One electron on the bare nuclei of C₂F₆ (SMILES FC(F)(F)C(F)(F)F)

The 8 nuclei of C₂F₆ are fixed by this idealized Z-matrix, in bohr and degrees:
F1
C2 F1 2.57
F3 C2 2.57 F1 106.8
F4 C2 2.57 F1 106.8 F3 114
C5 C2 2.89 F1 112 F3 −123
F6 C5 2.57 C2 112 F1 60
F7 C5 2.57 C2 112 F1 −60
F8 C5 2.57 C2 112 F1 180
One nonrelativistic electron in ℝ³ has H = −½Δ − Σ Zᵢ/rᵢ in atomic units. We enclose the deepest levels of this ion, C₂F₆⁶⁵⁺.

Bounds are rounded outwards (lower ones down, upper ones up). Percentages come from the printed numbers.

Near a nucleus Z, the other 7 attract by Φ + U₁ + U₂ + …, where the multipole Uₗ has the angular mean square (Mₗrˡ)²/(2l+1), so M₁ is the field. Its 1s level should be near e = −Z²/2 − Φ. Distances are shown rounded, but all sums use them unrounded.
F1: Φ = 6/2.57 + 2×9/4.13 + 6/4.53 + 2×9/5.37 + 9/6.78 ≈ 12.700, so e ≈ −53.200. The fields, 0.91 from C2, 0.53 from F3, 0.53 from F4, 0.31 from F6 and 3 more, combine to M₁ = 2.54; M₂ = 0.521 and M₃ = 0.139.
C2: Φ = 3×9/2.57 + 6/2.89 + 3×9/4.53 ≈ 18.542, so e ≈ −36.542. The fields, 1.4 from F1, 1.4 from F3, 1.4 from F4, 0.72 from C5 and 3 more, combine to M₁ = 0.305; M₂ = 0.041 and M₃ = 0.532.
F3 and F4: Φ = 2×9/4.13 + 6/2.57 + 6/4.53 + 2×9/5.37 + 9/6.78 ≈ 12.699, so e ≈ −53.199. The fields at F3, 0.91 from C2, 0.53 from F1, 0.53 from F4, 0.31 from F6 and 3 more, combine to M₁ = 2.54; M₂ = 0.521 and M₃ = 0.139.
C5: Φ = 3×9/4.53 + 6/2.89 + 3×9/2.57 ≈ 18.541, so e ≈ −36.541. The fields, 1.4 from F6, 1.4 from F7, 1.4 from F8, 0.72 from C2 and 3 more, combine to M₁ = 0.306; M₂ = 0.042 and M₃ = 0.532.
F6 and F7: Φ = 2×9/5.37 + 6/4.53 + 9/6.78 + 6/2.57 + 2×9/4.13 ≈ 12.699, so e ≈ −53.199. The fields at F6, 0.91 from C5, 0.53 from F7, 0.53 from F8, 0.31 from F1 and 3 more, combine to M₁ = 2.54; M₂ = 0.521 and M₃ = 0.139.
F8: Φ = 9/6.78 + 6/4.53 + 2×9/5.37 + 6/2.57 + 2×9/4.13 ≈ 12.698, so e ≈ −53.198. The fields, 0.91 from C5, 0.53 from F6, 0.53 from F7, 0.31 from F3 and 3 more, combine to M₁ = 2.54; M₂ = 0.521 and M₃ = 0.139.

Cutting space into disjoint balls and their exterior, with Neumann conditions, lowers every level. For a nucleus alone in a ball of radius d, the slopes of hydrogen's regular s and p solutions at Zd give floors, in units of Z²: F (d = 1) has its first two levels above −0.501×81 and −0.149×81; C (d = 0.7) has its first two levels above −0.522×36 and −0.203×36. In C2's ball the others attract by at most Σ Z/(distance − 0.7) ≈ 3×9/1.87 + 6/2.19 + 3×9/3.83, which rounds up to 24.3. The exterior's potential is harmonic, so it is lowest on some ball's surface. For each ball, here are that attraction, the floors under its first two levels, and the floor under the potential on its surface.
ball | others | first | second | surface
F1, F3, F4, F6, F7, F8 | 17.0 | −57.6 | −29.1 | −26.0
C2, C5 | 24.3 | −43.1 | −31.7 | −32.9
So at most 8 levels lie under ρ = −32.9, set by C2's surface, and the ground energy is at least −57.6, against −2178 for the united atom.

With that count, Temple's lower bound lies about σ²/(−32.9 − e) under the energy of a trial function with variance σ². A plain 1s has σ² ≈ M₁²/Z² + 9M₂²/2Z⁴ + 45M₃²/Z⁶. The factor 1 + Σ Uₗ(1/(lZ²) + r/((l+1)Z)), over l ≤ L, cancels those multipoles and gains about 9M₁²/4Z⁴ + 15M₂²/2Z⁶ + 525M₃²/8Z⁸.
F1: σ² ≈ 2.54²/81 + 0.521²/1458 + 0.139²/11810 ≈ 0.080, and with every remainder bounded it is at most 0.080, costing 0.080/20.3 = 0.0039. Polarizing gains 0.0022 + 3.8×10⁻⁶ + 2.9×10⁻⁸, and leaves σ² ≤ 0.00033, 3.9×10⁻⁵, 3.7×10⁻⁵ for L = 1, 2, 3.
C2: σ² ≈ 0.305²/36 + 0.041²/288 + 0.532²/1037 ≈ 0.0029, and with every remainder bounded it is at most 0.0030, costing 0.0030/3.64 = 0.00082. Polarizing gains 0.00016 + 2.7×10⁻⁷ + 1.1×10⁻⁵, and leaves σ² ≤ 0.00034, 0.00033, 2.5×10⁻⁵ for L = 1, 2, 3.
F3 and F4: σ² ≈ 2.54²/81 + 0.521²/1458 + 0.139²/11810 ≈ 0.080, and with every remainder bounded it is at most 0.080, costing 0.080/20.3 = 0.0039. Polarizing gains 0.0022 + 3.8×10⁻⁶ + 2.9×10⁻⁸, and leaves σ² ≤ 0.00033, 3.9×10⁻⁵, 3.7×10⁻⁵ for L = 1, 2, 3.
C5: σ² ≈ 0.306²/36 + 0.042²/288 + 0.532²/1037 ≈ 0.0029, and with every remainder bounded it is at most 0.0031, costing 0.0031/3.64 = 0.00085. Polarizing gains 0.00016 + 2.8×10⁻⁷ + 1.1×10⁻⁵, and leaves σ² ≤ 0.00034, 0.00033, 2.5×10⁻⁵ for L = 1, 2, 3.
F6 and F7: σ² ≈ 2.54²/81 + 0.521²/1458 + 0.139²/11810 ≈ 0.080, and with every remainder bounded it is at most 0.080, costing 0.080/20.3 = 0.0039. Polarizing gains 0.0022 + 3.8×10⁻⁶ + 2.9×10⁻⁸, and leaves σ² ≤ 0.00033, 3.9×10⁻⁵, 3.7×10⁻⁵ for L = 1, 2, 3.
F8: σ² ≈ 2.54²/81 + 0.521²/1458 + 0.139²/11810 ≈ 0.080, and with every remainder bounded it is at most 0.080, costing 0.080/20.3 = 0.0039. Polarizing gains 0.0022 + 3.8×10⁻⁶ + 2.9×10⁻⁸, and leaves σ² ≤ 0.00033, 3.9×10⁻⁵, 3.7×10⁻⁵ for L = 1, 2, 3.

Lehmann's method treats the 8 functions together: if (H−λ)(H−ρ) is negative on the span of m of them, m levels lie between λ and ρ. Terms between sites are bounded by Cauchy–Schwarz. This and Ritz's upper bounds take 1.1 s of interval arithmetic. The table has each level's enclosure without polarization, its widths before rounding as L grows, and the best enclosure.
level | near | L=0 | widths at L=1, 2, 3 | best | width/Φ
1 | F1 | [−53.2038, −53.1998] | 2×10⁻⁵, 2×10⁻⁶, 2×10⁻⁶ | [−53.202022, −53.202020] | 2×10⁻⁵%
2 | F6/F7 | [−53.2026, −53.1985] | 2×10⁻⁵, 2×10⁻⁶, 2×10⁻⁶ | [−53.200813, −53.200811] | 2×10⁻⁵%
3 | F6/F7 | [−53.2026, −53.1985] | 2×10⁻⁵, 2×10⁻⁶, 2×10⁻⁶ | [−53.200813, −53.200811] | 2×10⁻⁵%
4 | F3/F4 | [−53.2025, −53.1985] | 2×10⁻⁵, 2×10⁻⁶, 2×10⁻⁶ | [−53.200776, −53.200773] | 2×10⁻⁵%
5 | F3/F4 | [−53.2025, −53.1985] | 2×10⁻⁵, 2×10⁻⁶, 2×10⁻⁶ | [−53.200776, −53.200773] | 2×10⁻⁵%
6 | F8 | [−53.2021, −53.1981] | 2×10⁻⁵, 2×10⁻⁶, 2×10⁻⁶ | [−53.200387, −53.200385] | 2×10⁻⁵%
7 | C2 | [−36.5432, −36.5421] | 0.0003, 0.0003, 0.0004 | [−36.5427, −36.5422] | 0.003%
8 | C5 | [−36.5422, −36.5411] | 0.0003, 0.0003, 0.0004 | [−36.5416, −36.5412] | 0.002%

F3 and F4, 4.13 apart, have an element of H − e of at most 2×10⁻⁹ between their functions. Levels 4 and 5 aren't resolved, and differ by at most 3.0×10⁻⁶. Only the rounding of the Z-matrix makes Φ differ within {F1, F3, F4, F6, F7, F8} and {C2, C5}, which symmetry would make equivalent. To more digits F1's e is in [−53.1998033, −53.1998032], so level 1 lies between 0.00221 and 0.00222 below it. The balls' −57.6 was 8.3% too low.